Three-index conditions on a few orbitals: H₂SiN with Si–H1 at 1.8 Å, (7e, 7o)

The model geometry is planar C2v, with these bond lengths in Å: Si–N 1.65; each Si–H 1.49. Angle: H1–Si–H2 115°. From there Si–H1 is set to 1.8 Å, the pieces moving rigidly. H is the Coulomb Hamiltonian of 7 electrons in the 7 natural orbitals of a ²A′ CASSCF/cc-pVDZ solution, with 8 inner orbitals (7 a′, 1 a″) kept full. This finite model is defined by its integrals in double precision, and its lower bounds say nothing about the continuum.

Orbitals (Cs labels; main atomic weights):
1 (a′): σ(Si–N); N 2p 56%, Si 3s 21%
2 (a′): σ(Si–H1); H1 1s 47%, Si 3p 35%
3 (a″): π(Si–N); N 2p 62%, Si 3p 37%
4 (a′): N 2p
5 (a″): π*(Si–N); Si 3p 59%, N 2p 38%
6 (a′): σ*(Si–N, Si–H1); H1 1s 34%, Si 3s 33%, N 2p 13%
7 (a′): σ*(Si–N, Si–H1); Si 3p 50%, N 2p 14%, non-valence 12%

The determinant Φ with occupations |2221000⟩ and unpaired spins up lies at −344.4039 hartree. E is H's lowest doublet eigenvalue, in millihartree (mEh) from there, and −E will be called the correlation energy. On which orbitals must T1 and T2′ be imposed to mend the DQG lower bound?

Energy bounds are rounded outwards (lower ones down, upper ones up). The gaps and percentages that follow come from the printed numbers.

⟨H⟩ is linear in the one- and two-electron density matrices (the moments), so its minimum under conditions that every state obeys is a lower bound, here certified in interval arithmetic. The minimizing moments are called the optimum. With annihilators a, occupations n = a†a and their total N, ⟨B†B⟩ ≥ 0 for any linear combination B of monomials aa (D), a†a† (Q) or a†a (G). For aaa (T1) or a†aa (T2), the three-electron terms cancel in ⟨B†B + BB†⟩ ≥ 0. T2′ is ⟨B†B + CC†⟩ ≥ 0, where C is of type a†aa and B adds single annihilators to it. With S_z = S = 1/2, the sum rules are ⟨X(N↑ − 4)⟩ = ⟨X(N↓ − 3)⟩ = ⟨XS₊⟩ = 0 for X = 1 or a†a.

Full CI (404 ²A′ functions) gives a state Ψ with the leading weights |2221000⟩ 0.900, |2201200⟩ 0.034, |2021020⟩ 0.012, |2211100⟩ 0.011, |1211110⟩ 0.0085, |1211101⟩ 0.0054 and occupations 1.967, 1.951, 1.894, 0.999, 0.105, 0.058, 0.026. Ψ proves E ≤ −98.096 and is numerically exact, so a lower bound's gap to that is its own slack. DQG gives E ≥ −106.98 in 1.3 s, a gap of 8.884 mEh, or 9.1% of the correlation energy.

Restricted to k orbitals, T1 and T2′ are matrices with one row for each operator, or C(2k,3) + 2k C(2k,2) + 2k rows. The DQG optimum, with (uncertified) occupations 1.960, 1.945, 1.872, 1.008, 0.122, 0.064, 0.030, violates them by over 10⁻⁵ on 4 of the 21 pairs, 23 of the 35 triples and 35 of the 35 quadruples of orbitals. An eigenvalue is the least value of a condition's mean square over B with coefficients of norm 1. Each line below adds the conditions on one of the most violated sets to DQG, or on all sets of a size at once, as separate matrices.
orbitals | rows | lowest eigenvalue | E ≥ | DQG gap closed
{4,6} | 32 | −0.0020 | −106.97 | 0.1%
{3,5} | 32 | −0.0014 | −106.97 | 0.1%
{1,2,4} | 116 | −0.0038 | −106.90 | 0.9%
{2,4,6} | 116 | −0.0035 | −106.94 | 0.5%
{1,3,5} | 116 | −0.0031 | −106.86 | 1.4%
{1,3,5,6} | 288 | −0.0079 | −106.63 | 3.9%
{1,2,4,6} | 288 | −0.0063 | −106.54 | 5.0%
{2,3,5,6} | 288 | −0.0057 | −106.78 | 2.3%
{2,3,4,5} | 288 | −0.0056 | −106.86 | 1.4%
all pairs | 672 | – | −106.96 | 0.2%
all triples | 4060 | – | −106.70 | 3.2%

Now grow the best of those quadruples, 1 [σ(Si–N)], 2 [σ(Si–H1)], 4 [N 2p] and 6 [σ*(Si–N, Si–H1)], by adding each time the orbital that exposes the lowest eigenvalue. The DQG optimum violates T1 on the set. For B = a₆↓a₄↓a₄↑ (braces are anticommutators), {B†, B} = n₄↑n₄↓n₆↓ + (1−n₄↑)(1−n₄↓)(1−n₆↓) = 1 − n₄↑ − n₄↓ − n₆↓ + n₄↑n₄↓ + n₄↑n₆↓ + n₄↓n₆↓ has the mean 0.002 in Ψ, but −0.002 in that optimum.
The DQG optimum violates T2′ on the set. Take B₁ = a†₂↑a₄↓a₄↑ and B₂ = a†₁↑a₄↓a₄↑.
rounded mean of | Ψ | DQG
{B₁†, B₁} = (1−n₂↑)n₄↑n₄↓ + n₂↑(1−n₄↑)(1−n₄↓) = n₂↑ − n₂↑n₄↑ − n₂↑n₄↓ + n₄↑n₄↓ | 0.0058 | 0.0045
{B₂†, B₂} = (1−n₁↑)n₄↑n₄↓ + n₁↑(1−n₄↑)(1−n₄↓) | 0.0037 | 0.0020
{B₁†, B₂} = −[n₄↑n₄↓ − (1−n₄↑)(1−n₄↓)]a†₁↑a₂↑ = (1 − n₄↑ − n₄↓)a†₁↑a₂↑ | 0.0002 | −0.0053
In the last column the cross term's size exceeds the Cauchy–Schwarz limit √(0.0045×0.0020) = 0.0030. For B = B₁ + B₂, ⟨B†B + BB†⟩ = 0.0045 + 0.0020 − 2×0.0053 = −0.0041, against 0.0099 in Ψ. With 288 rows on {1,2,4,6} (1.8 s), E ≥ −106.54: 5.0% of the DQG gap is closed.

Adding orbital 3, 5 or 7 would expose an eigenvalue of −0.0027, −0.0030 or −0.0069, so 7 [σ*(Si–N, Si–H1)] is next. The previous optimum violates T1 on the enlarged set. Take B₁ = a₇↓a₄↓a₂↓ and B₂ = a₇↓a₆↓a₂↓.
rounded mean of | Ψ | optimum
{B₁†, B₁} = n₂↓n₄↓n₇↓ + (1−n₂↓)(1−n₄↓)(1−n₇↓) = 1 − n₂↓ − n₄↓ − n₇↓ + n₂↓n₄↓ + n₂↓n₇↓ + n₄↓n₇↓ | 0.0170 | 0.0155
{B₂†, B₂} = n₂↓n₆↓n₇↓ + (1−n₂↓)(1−n₆↓)(1−n₇↓) | 0.0036 | 0.0016
{B₁†, B₂} = [n₂↓n₇↓ − (1−n₂↓)(1−n₇↓)]a†₄↓a₆↓ = −(1 − n₂↓ − n₇↓)a†₄↓a₆↓ | 0.0066 | 0.0076
In the last column the cross term's size exceeds the Cauchy–Schwarz limit √(0.0155×0.0016) = 0.0050. For B = B₁ − 2B₂, ⟨B†B + BB†⟩ = 0.0155 + 4×0.0016 − 4×0.0076 = −0.0085, against 0.0050 in Ψ.
The previous optimum violates T2′ on the enlarged set. Take B₁ = a†₆↑a₇↓a₄↓, B₂ = a†₇↑a₆↓a₄↓ and B₃ = a†₆↑a₆↓a₄↓.
rounded mean of | Ψ | optimum
{B₁†, B₁} = n₄↓(1−n₆↑)n₇↓ + (1−n₄↓)n₆↑(1−n₇↓) = n₆↑ − n₄↓n₆↑ + n₄↓n₇↓ − n₆↑n₇↓ | 0.0231 | 0.0222
{B₂†, B₂} = n₄↓n₆↓(1−n₇↑) + (1−n₄↓)(1−n₆↓)n₇↑ | 0.0085 | 0.0068
{B₃†, B₃} = n₄↓(1−n₆↑)n₆↓ + (1−n₄↓)n₆↑(1−n₆↓) | 0.0111 | 0.0066
{B₁†, B₂} = −[n₄↓ + (1−n₄↓)]a†₇↑a†₇↓a₆↓a₆↑ = −a†₇↑a†₇↓a₆↓a₆↑ | −0.0047 | −0.0062
{B₁†, B₃} = [n₄↓(1−n₆↑) − (1−n₄↓)n₆↑]a†₇↓a₆↓ = (n₄↓ − n₆↑)a†₇↓a₆↓ | −0.0040 | −0.0050
{B₂†, B₃} = −[n₄↓n₆↓ − (1−n₄↓)(1−n₆↓)]a†₆↑a₇↑ = (1 − n₄↓ − n₆↓)a†₆↑a₇↑ | −0.0038 | −0.0056
For B = B₁ + 2B₂ + 2B₃, the last column gives ⟨B†B + BB†⟩ = 0.0222 + 4×0.0068 + 4×0.0066 − 4×0.0062 − 4×0.0050 − 8×0.0056 = −0.0138, against 0.0363 in Ψ. With 580 rows on {1,2,4,6,7} (3.9 s), E ≥ −104.06: 33% of the DQG gap is closed.

Adding orbital 3 or 5 would expose an eigenvalue of −0.0063 or −0.0062, so 3 [π(Si–N)] is next. The previous optimum violates T1 on the enlarged set. Take B₁ = a₇↓a₃↓a₂↓, B₂ = a₆↓a₃↓a₁↓ and B₃ = a₇↓a₃↓a₁↓.
rounded mean of | Ψ | optimum
{B₁†, B₁} = n₂↓n₃↓n₇↓ + (1−n₂↓)(1−n₃↓)(1−n₇↓) = 1 − n₂↓ − n₃↓ − n₇↓ + n₂↓n₃↓ + n₂↓n₇↓ + n₃↓n₇↓ | 0.0069 | 0.0168
{B₂†, B₂} = n₁↓n₃↓n₆↓ + (1−n₁↓)(1−n₃↓)(1−n₆↓) | 0.0166 | 0.0131
{B₃†, B₃} = n₁↓n₃↓n₇↓ + (1−n₁↓)(1−n₃↓)(1−n₇↓) | 0.0058 | 0.0040
{B₁†, B₂} = [n₃↓ + (1−n₃↓)]a†₂↓a†₇↓a₆↓a₁↓ = a†₂↓a†₇↓a₆↓a₁↓ | −0.0037 | −0.0039
{B₁†, B₃} = [n₃↓n₇↓ − (1−n₃↓)(1−n₇↓)]a†₂↓a₁↓ = −(1 − n₃↓ − n₇↓)a†₂↓a₁↓ | 0.0019 | 0.0047
{B₂†, B₃} = [n₁↓n₃↓ − (1−n₁↓)(1−n₃↓)]a†₆↓a₇↓ = −(1 − n₁↓ − n₃↓)a†₆↓a₇↓ | 0.0066 | 0.0064
For B = B₁ + B₂ − 2B₃, the last column gives ⟨B†B + BB†⟩ = 0.0168 + 0.0131 + 4×0.0040 − 2×0.0039 − 4×0.0047 − 4×0.0064 = −0.0063, against 0.0053 in Ψ.
The previous optimum violates T2′ on the enlarged set. Take B₁ = a†₃↑a₆↑a₁↓, B₂ = a†₃↑a₇↑a₂↓ and B₃ = a†₃↑a₆↑a₂↓.
rounded mean of | Ψ | optimum
{B₁†, B₁} = n₁↓(1−n₃↑)n₆↑ + (1−n₁↓)n₃↑(1−n₆↑) = n₃↑ − n₁↓n₃↑ + n₁↓n₆↑ − n₃↑n₆↑ | 0.0082 | 0.0137
{B₂†, B₂} = n₂↓(1−n₃↑)n₇↑ + (1−n₂↓)n₃↑(1−n₇↑) | 0.0213 | 0.0131
{B₃†, B₃} = n₂↓(1−n₃↑)n₆↑ + (1−n₂↓)n₃↑(1−n₆↑) | 0.0087 | 0.0045
{B₁†, B₂} = [(1−n₃↑) + n₃↑]a†₁↓a†₆↑a₇↑a₂↓ = a†₁↓a†₆↑a₇↑a₂↓ | −0.0028 | −0.0032
{B₁†, B₃} = [(1−n₃↑)n₆↑ − n₃↑(1−n₆↑)]a†₁↓a₂↓ = −(n₃↑ − n₆↑)a†₁↓a₂↓ | −0.0019 | −0.0068
{B₂†, B₃} = [n₂↓(1−n₃↑) − (1−n₂↓)n₃↑]a†₇↑a₆↑ = (n₂↓ − n₃↑)a†₇↑a₆↑ | −0.0085 | −0.0067
For B = B₁ + B₂ + 2B₃, the last column gives ⟨B†B + BB†⟩ = 0.0137 + 0.0131 + 4×0.0045 − 2×0.0032 − 4×0.0068 − 4×0.0067 = −0.0156, against 0.0171 in Ψ. With 1,024 rows on {1,2,3,4,6,7} (6.2 s), E ≥ −102.86: 46% of the DQG gap is closed.

Orbital 5 [π*(Si–N)] comes last. With 1,652 rows on {1,2,3,4,5,6,7} (16 s), E ≥ −98.565: 95% of the DQG gap is closed, and 0.469 mEh (0.48% of the correlation energy) is left.